Temple and Schur bounds for V₅ as a triangular bipyramid

All 5 sites are V⁴⁺ (s = 1/2). H = Σ J Sᵢ·Sⱼ over 9 bonds (model values, cm⁻¹):
J = 130 on 1–5
J = 100 on 1–4, 2–4, 2–5, 3–5
J = 90 on 3–4
J = 40 on 1–2, 1–3, 2–3
Bound E(S), the lowest energy of total spin S, and find the ground state's spin.

Bounds are rounded outwards (lower ones down, upper ones up), and the squared elements w and the terms of Schur's sum are rounded up. Errors and differences come from the printed numbers.

With S(…) summing spins, H is H₀ = 40 S₁·S₃ + 40 S(1,3)·S₂ + 100 S(1,2,3)·S(4,5) plus V = 30 S₁·S₅ − 10 S₃·S₄. If S(1,3), S(1,2,3) and S(4,5) have spins a, b and c, H₀ has Kambe's levels ε = −30 b(b+1) − 50 c(c+1) + 50 S(S+1) − 45. Piece by piece,
  30 S₁·S₅ ≥ −30×(1/2)×(1/2 + 1) = −22.5
  −10 S₃·S₄ ≥ −10×(1/2)×(1/2) = −2.5
So V ≥ −22.5 − 2.5 = −25.

By Weyl, a sector's nth level is at least its nth ε − 25; ρ is this bound for n = 2. Its first Kambe state has ⟨H⟩ = η ≥ E, where each bond of V adds J × projection factors × the dot product of the groups it joins. V's squared elements w to other states follow from 6j symbols, and only nonzero ones are listed. Temple gives E ≥ η − Σw/(ρ − η) if η < ρ. The Schur complement gives E ≥ L if L < ρ and Σ w/(ε − 25 − L) ≤ η − L.

S = 1/2, 5 multiplets: (a, b, c) = (1, 3/2, 1) at ε = −220, (0, 1/2, 1) at −130, (1, 1/2, 1) at −130, (0, 1/2, 0) at −30, …
  η = −220 + 30×(1/3)×(1/2)×(−5/2) − 10×(1/3)×(1/2)×(−5/2) = −685/3, between −228.334 and −228.333, and ρ = −155.
  To (0, 1/2, 1) at −130: w = (30 + 10)²×1/24 < 66.67
  To (1, 1/2, 1) at −130: w = (30 − 10)²×1/72 < 5.556
  To (0, 1/2, 0) at −30: w = (30 − 10)²×1/8 = 50
  To (1, 1/2, 0) at −30: w = (30 + 10)²×1/24 < 66.67
  Temple: E ≥ −228.334 − 188.896/73.333 ≥ −230.91.
  Schur: L = −229.97 works, as 66.67/74.97 + 5.556/74.97 + 50/174.97 + 66.67/174.97 ≤ 0.89 + 0.075 + 0.286 + 0.382 = 1.633 ≤ 1.636.

S = 3/2, 4 multiplets: (a, b, c) = (1, 3/2, 1) at ε = −70, (0, 1/2, 1) at 20, (1, 1/2, 1) at 20, (1, 3/2, 0) at 30.
  η = −70 + 30×(1/3)×(1/2)×(−1) − 10×(1/3)×(1/2)×(−1) = −220/3, between −73.334 and −73.333, and ρ = −5.
  To (0, 1/2, 1) at 20: w = (30 + 10)²×5/48 < 166.7
  To (1, 1/2, 1) at 20: w = (30 − 10)²×5/144 < 13.89
  To (1, 3/2, 0) at 30: w = (30 + 10)²×5/48 < 166.7
  Temple: E ≥ −73.334 − 347.29/68.333 ≥ −78.42.
  Schur: L = −77.83 works, as 166.7/72.83 + 13.89/72.83 + 166.7/82.83 ≤ 2.289 + 0.191 + 2.013 = 4.493 ≤ 4.496.

Diagonalization certifies −229.635 ≤ E(1/2) ≤ −229.634. Errors from that upper end, relative to η − E ≈ −228.333 + 229.634 = 1.301, with Schur and Ritz keeping the lowest Kambe states exactly:
  Weyl: ≥ −245 (1181%)
  Temple: ≥ −230.91 (98.1%)
  1 state: ≥ −229.97 (26%), ≤ −228.333 (100%)
  3 states: ≥ −229.721 (6.7%), ≤ −229.02 (47%)
Second-order perturbation theory, −228.333 − 66.67/90 − 5.556/90 − 50/190 − 66.67/190 ≈ −229.75, is too low by 8.9% of η − E.

For other spins Weyl gives E(5/2) ≥ 155 from (1, 3/2, 1). So S = 1/2 is lowest, by between −77.83 + 229.634 = 151.804 and −73.333 + 229.635 = 156.302 cm⁻¹.